One proton and two neutrons in the 0f7/2 shell with a delta force: bounds on the lowest I = 9/2, T = 1/2 level

One proton and two neutrons occupy one j = 7/2 orbit, a finite basis of 16 states, as in the simplest model of ⁴³Sc on a ⁴⁰Ca core. In MeV,
H = −2 n₀ − 2.1 n₁ − 0.48 n₂ − 0.99 n₃ − 0.23 n₄ − 0.94 n₅ − 0.12 n₆ − 1.63 n₇,
where n_J counts the pairs of angular momentum J = 0, …, 7 (isospin 1 for even J, 0 for odd). The pair energies are those of an attractive contact force whose spin-triplet strength is 2 times its singlet strength, scaled and rounded. Bound E, the lowest of the two levels with total spin I = 9/2 and isospin T = 1/2.

Bounds are rounded outwards (lower ones down, upper ones up). Gaps and percentages come from the printed numbers.

⟨H⟩ depends only on the mean n_J ≥ 0, so minimizing it under any conditions that every state obeys bounds E from below. There are 3·2/2 = 3 pairs, so E ≥ 3·(−2.1) = −6.3. Written as a sum over pairs, T² fixes Y = n₀ + n₂ + n₄ + n₆ at T(T + 1)/2 + 3·3·1/8 = 3/2. Likewise I² fixes X = 2 n₁ + 6 n₂ + 12 n₃ + 20 n₄ + 30 n₅ + 42 n₆ + 56 n₇ at I(I + 1) + 3·1·j(j + 1) = 99/4 + 189/4 = 72. These sum rules give −5.550, at n₀ = 3/2, n₁ = 2/9 and n₇ = 23/18.

The square of the rank-k multipole operator (k = 2, …, 7) can't be negative. Recoupled into pairs, it is G_k = 3 + 2 Σ R_k(J) n_J ≥ 0, with R_k(J) = −8(−1)^J{7/2 7/2 J; 7/2 7/2 k} (a 6j symbol). The isovector one (k ≥ 1) is G′_k = 9 + 2 (Σ_(J even) − 3 Σ_(J odd)) R_k(J) n_J ≥ 0. The SO(5) quasi-spin Casimir gives n₀ = [(3 − v)(19 − v)/4 + t(t + 1) − 3/4]/8 at seniority v and reduced isospin t. State counting allows (v, t) = (3, 1/2), so n₀ = 0.

Of these 14 inequalities the minimum violates one. Each step imposes the violated one that raises the bound most.
1. Imposing n₀ ≤ 0 gives E ≥ −3.348, at n₁ = 7/18, n₂ = 3/2 and n₇ = 10/9.
Now all 14 hold. The linear program's multipliers give a certificate, in which no term after the first is negative in this sector. Using Σ n_J = 3,
H = −3013/900 + (1381/1350) n₃ + (173/1350) n₄ + (1237/1350) n₅ + (7/150) n₆ + (1321/900) (−n₀) + (214/135) (Y − 3/2) + (47/5400) (X − 72) ≥ −3013/900.
Leaving out one group at a time, the linear program falls to −5.550 without seniority, and can spare the G′_k, the even-rank G_k or the odd-rank G_k.

Trial states in this sector bound E from above. One of greatest G₂, with n_J ≈ 0, 0.28, 1.22, 0.22, 0.26, 0.002, 0.01, 0.99, gives E ≤ −3.085. The best I = 9/2, T = 1/2 vector in 12 determinants (8 ms), with n_J ≈ 0, 0.62, 0.81, 0.03, 0.44, 0.04, 0.25, 0.80, gives E ≤ −3.210. The best vector's excess of 0.138 MeV over −3.348 comes from the certificate's terms (multiplier times value in the unrounded state), led by (173/1350)·0.444 for n₄ (41%), (1381/1350)·0.0343 for n₃ (25%), (1237/1350)·0.0365 for n₅ (24%) and (7/150)·0.249 for n₆ (8%). The other 2% is rounding.

For O of the form a†a†a† (T1) or a†a†a (T2), the three-body terms of O†O + OO† ≥ 0 cancel, which leaves 37 matrix conditions on the n_J, of size ≤ 8. Step 1 satisfies them all, so they gain nothing.
conditions | E ≥ | gap | time
sum rules | −5.550 | 118% | <1 ms
linear program | −3.348 | 7.0% | 1 ms
+ T1 | −3.348 | 7.0% | 20 ms
+ T2 | −3.348 | 7.0% | 50 ms
Gaps to the upper bound are shares of the 1.98 MeV spread of the pair energies. So −3.348 ≤ E ≤ −3.210 MeV.

For 3 nucleons and I = 9/2, each isospin has its own value of Y, and so its own two lower bounds and upper bound:
T | levels | linear program | + T1, T2 | E ≤
1/2 | 2 | −3.35 | −3.35 | −3.21
3/2 | 1 | −0.90 | −0.90 | −0.68
This proves that T = 1/2 lies lowest, by at least 2.31 MeV.